A particle in a polyomino of 19 squares

· · A B C ·
· · D E F ·
· G H I J ·
K L M N O P
· Q R S · ·

A to S are unit squares. Bound the lowest eigenvalue λ of the continuum −∇² in the lettered region, with ψ = 0 on its walls. How much does λ rise when one square is removed?

Bounds, including those on each rise, are rounded outwards (lower ones down, upper ones up). Gaps and rises come from the printed bounds.

Enlarging the region lowers λ, so the enclosing 6×5 box gives λ ≥ π²(1/36 + 1/25) ≥ 0.6689. Rounding it into a disc of the same area 19 also lowers it (Faber–Krahn), so λ ≥ 2.4048²π/19 ≥ 0.9562. Along a wall-to-wall chord of length ℓ, the kinetic energy is at least π²/ℓ² per unit probability. Summed over the axis-parallel chords through a point, 1/ℓ² is 1/36 + 1/25 = 61/900 in M and N; 1/36 + 1/16 = 13/144 in O; 1/25 + 1/16 = 41/400 in H and I; 1/16 + 1/16 = 1/8 in J; 1/36 + 1/9 = 5/36 in L; 1/25 + 1/9 = 34/225 in A, B, D, E, R and S; and no less in C, F, G, K, P and Q. So λ ≥ 61π²/900 ≥ 0.6689.

The inscribed 3×4 rectangle ABCDEFHIJMNO gives λ ≤ 25π²/144 ≤ 1.714. A better trial state mixes the normalized ground states of two rectangles, each extended by zero: u₁ on ABCDEFHIJMNO (3×4, level 1.714) and u₂ on GHILMNQRS (3×3, level 2.194). Where they overlap, (∫uᵢuⱼ, ∫∇uᵢ·∇uⱼ) is (0.268, −0.0453) for u₁u₂. These are rounded to the safe side, and ψ = 5u₁ + 3u₂ has ∫ψ² ≥ 42.04 and ∫|∇ψ|² ≤ 61.237, so λ ≤ 1.457.

Hersch's method gives each shared edge its own number p, and adds p∫ψ² over that edge to the energy on one side and −p∫ψ² on the other, which changes nothing in total. Each square then separates into intervals with these Robin coefficients at their ends (∞ at walls), and λ is at least the lowest square's level. The table gives each interval's two coefficients and its ground state, with rounded constants and coordinates measured within the square, and adds up the exact levels, each rounded down.

square | x ends: ground state | y ends: ground state | level ≥
A | (∞, −0.59): sin(1.06x) | (−0.96, ∞): sin(0.345(1−y)) | 1.133 + 0.119 = 1.252
B | (0.59, 0.66): cos(1.06x − 0.51) | (−0.96, ∞): sin(0.345(1−y)) | 1.129 + 0.119 = 1.248
C | (−0.66, ∞): sin(0.976(1−x)) | (−0.9, ∞): sin(0.542(1−y)) | 0.953 + 0.294 = 1.247
D | (∞, −0.35): sin(1.31x) | (−0.75, 0.96): sinh(0.691(1−y) + 0.91) | 1.715 − 0.478 = 1.237
E | (0.35, 0.69): cos(0.967x − 0.35) | (−0.3, 0.96): sin(0.551(1−y) + 0.52) | 0.935 + 0.303 = 1.238
F | (−0.69, ∞): sin(0.935(1−x)) | (−0.23, 0.9): cos(0.614y + 0.36) | 0.874 + 0.376 = 1.250
G | (∞, −1.19): sinh(0.769x) | (−0.29, ∞): sin(1.36(1−y)) | −0.593 + 1.851 = 1.258
H | (1.19, −0.15): cos(0.795x − 0.98) | (0.01, 0.75): cos(0.779y − 0.013) | 0.632 + 0.607 = 1.239
I | (0.15, 0.7): cos(0.858x − 0.17) | (0.23, 0.3): cos(0.712y − 0.31) | 0.735 + 0.506 = 1.241
J | (−0.7, ∞): sin(0.921(1−x)) | (0.18, 0.23): cos(0.629y − 0.28) | 0.847 + 0.395 = 1.242
K | (∞, −2.95): sinh(2.93x) | (∞, ∞): sin(πy) | −8.605 + 9.869 = 1.264
L | (2.95, −0.67): sin(0.414x + 0.14) | (0.98, 0.29): cos(1.03y − 0.76) | 0.171 + 1.066 = 1.237
M | (0.67, 0.07): cos(0.791x − 0.70) | (0.8, −0.01): cos(0.783y − 0.80) | 0.625 + 0.613 = 1.238
N | (−0.07, 1.09): cos(0.834x + 0.084) | (1.27, −0.23): sin(0.742y + 0.53) | 0.695 + 0.549 = 1.244
O | (−1.09, 2.95): sinh(0.924(1−x) + 0.32) | (∞, −0.18): sin(1.45y) | −0.854 + 2.093 = 1.239
P | (−2.95, ∞): sinh(2.93(1−x)) | (∞, ∞): sin(πy) | −8.605 + 9.869 = 1.264
Q | (∞, −0.57): sin(1.09x) | (∞, −0.98): sin(0.244y) | 1.184 + 0.059 = 1.243
R | (0.57, 0.17): cos(0.816x − 0.61) | (∞, −0.8): sin(0.759y) | 0.665 + 0.576 = 1.241
S | (−0.17, ∞): sin(1.45(1−x)) | (∞, −1.27): sinh(0.925y) | 2.115 − 0.856 = 1.259

Hence λ ≥ 1.237, set by D and L. Subdividing tightens this. Each row below uses the optimal p on its grid for the lower bound, and Rayleigh–Ritz with piecewise biquadratic functions for the upper one. Graded parts grow as 1:3:5:… from both ends.

parts per side | numbers p | functions | lower | upper | gap/upper | time
1 | 27 | 55 | 1.242 | 1.330 | 6.6% | 10 ms
2 equal | 130 | 261 | 1.276 | 1.322 | 3.5% | 30 ms
4 equal | 564 | 1129 | 1.296 | 1.318 | 1.7% | 70 ms
8 equal | 2344 | 4689 | 1.3071 | 1.3162 | 0.69% | 0.2 s
8 graded | 2344 | 4689 | 1.3105 | 1.3155 | 0.38% | 0.3 s
16 graded | 9552 | 19105 | 1.3139 | 1.3153 | 0.11% | 1.4 s

The certificate's 1.237 closes 78% of the gap between Faber–Krahn's 0.9562 and the upper bound 1.3153.

Removing a square can only raise λ. The same method encloses the new level, here for seven of the squares, favouring the well-occupied ones, beside the (uncertified) probability that each held before. Rises are measured from [1.3139, 1.3153].

removed | probability | lower | upper | rise
H | 14% | 2.450 | 2.457 | 86% to 88%
I | 20% | 2.524 | 2.532 | 91% to 93%
J | 5.0% | 1.738 | 1.744 | 32% to 33%
L, which cuts off K | 3.6% | 1.538 | 1.541 | 16% to 18%
M | 14% | 1.908 | 1.911 | 45% to 46%
N | 12% | 2.069 | 2.073 | 57% to 58%
R | 2.8% | 1.522 | 1.525 | 15% to 17%